Six impenetrable particles of unequal masses

Point particles of masses 3, 3, 4, 6, 3 and 6 keep that order in a hard box of length 1. H = −Σ(1/mᵢ)∂ᵢ², and ψ vanishes at every contact, so this is a billiard in a 6-simplex. Bound its ground energy E, in units of π².

Bounds are rounded outwards (lower ones down, upper ones up). Percentages come from the printed bounds.

Equal masses m are free fermions with E = 91/m, and adding mass lowers E, so 91/6 ≤ E ≤ 91/3.

Let s₀, …, s₆ be the gaps. Their product φ is positive, and its local energy Hφ/φ, whose minimum is a lower bound (Barta), is 2/(3s₀s₁) + 2/(3s₁s₂) + 1/(2s₂s₃) + 1/(3s₃s₄) + 2/(3s₄s₅) + 1/(3s₅s₆). Apply AM–GM with the weights (8, 6, 6, 4, 7, 6)/37. The resulting monomial is least at s = (8, 14, 12, 10, 11, 13, 6)/74, so π²E ≥ 8×37³/(6⁶·8⁸·10¹⁰·11¹¹·12¹²·13¹³·14¹⁴·18⁶·21⁷·24¹⁸·36⁶)^(1/37), or E ≥ 14.43.

Dropping the kinetic energy of every (k + 1)-th particle turns it into a wall that may stand anywhere. A block between walls costs e/length², and by Hölder the blocks together cost at least (Σ∛e)³. Unequal blocks are triangles and tetrahedra, certified by finite elements. Their e and all cube roots are rounded down.

k | frozen particles | blocks' masses and e | cost
1 | 1, 3, 5 | (3) 1/3; (6) 1/6; (6) 1/6 | (0.693 + 0.550 + 0.550)³ ≥ 5.764
1 | 2, 4, 6 | (3) 1/3; (4) 1/4; (3) 1/3 | (0.693 + 0.629 + 0.693)³ ≥ 8.181
2 | 1, 4 | (3, 4) 1.450; (3, 6) 1.214 | (1.131 + 1.066)³ ≥ 10.60
2 | 2, 5 | (3) 1/3; (4, 6) 1.031; (6) 1/6 | (0.693 + 1.010 + 0.550)³ ≥ 11.43
2 | 3, 6 | (3, 3) 5/3; (6, 3) 1.214 | (1.185 + 1.066)³ ≥ 11.40
3 | 1, 5 | (3, 4, 6) 3.419; (6) 1/6 | (1.506 + 0.550)³ ≥ 8.690
3 | 2, 6 | (3) 1/3; (4, 6, 3) 3.506 | (0.693 + 1.519)³ ≥ 10.82
3 | 3 | (3, 3) 5/3; (6, 3, 6) 2.964 | (1.185 + 1.436)³ ≥ 18.00
3 | 4 | (3, 3, 4) 4.237; (3, 6) 1.214 | (1.618 + 1.066)³ ≥ 19.33

Each particle moves in k of its k + 1 rows, so E ≥ 5.764 + 8.181 ≥ 13.94, E ≥ (10.60 + 11.43 + 11.40)/2 ≥ 16.71 and E ≥ (8.690 + 10.82 + 18.00 + 19.33)/3 ≥ 18.94. From above, try Πsᵃ, with a power a for each gap.

gap | adjacent Σ1/m | a | Σ(1/m)/(2a − 1) | mean s
s₀ | 1/3 | 5/4 | 2/9 | 3.5/26 = 0.135
s₁ | 1/3 + 1/3 = 2/3 | 3/2 | 1/3 | 4/26 = 0.154
s₂ | 1/3 + 1/4 = 7/12 | 3/2 | 7/24 | 4/26 = 0.154
s₃ | 1/4 + 1/6 = 5/12 | 5/4 | 5/18 | 3.5/26 = 0.135
s₄ | 1/6 + 1/3 = 1/2 | 3/2 | 1/4 | 4/26 = 0.154
s₅ | 1/3 + 1/6 = 1/2 | 3/2 | 1/4 | 4/26 = 0.154
s₆ | 1/6 | 1 | 1/6 | 3/26 = 0.115

With Σ(2a + 1) = 26 and the fourth column's sum, Dirichlet's integral gives π²E ≤ 25×24×(43/24)/4. A polynomial factor improves on it:

degree | terms | E ≤ | excess over 19.33 | time
0 | 1 | 27.24 | 41% | 5 ms
1 | 7 | 26.98 | 40% | 6 ms
2 | 28 | 25.00 | 29% | 7 ms
3 | 84 | 24.53 | 27% | 10 ms

So 19.33 ≤ E ≤ 24.53, where the lower bound is the cost of freezing particle 4, since each row is a bound by itself. The last trial state has the mean gaps (0.131, 0.165, 0.159, 0.142, 0.149, 0.149, 0.105).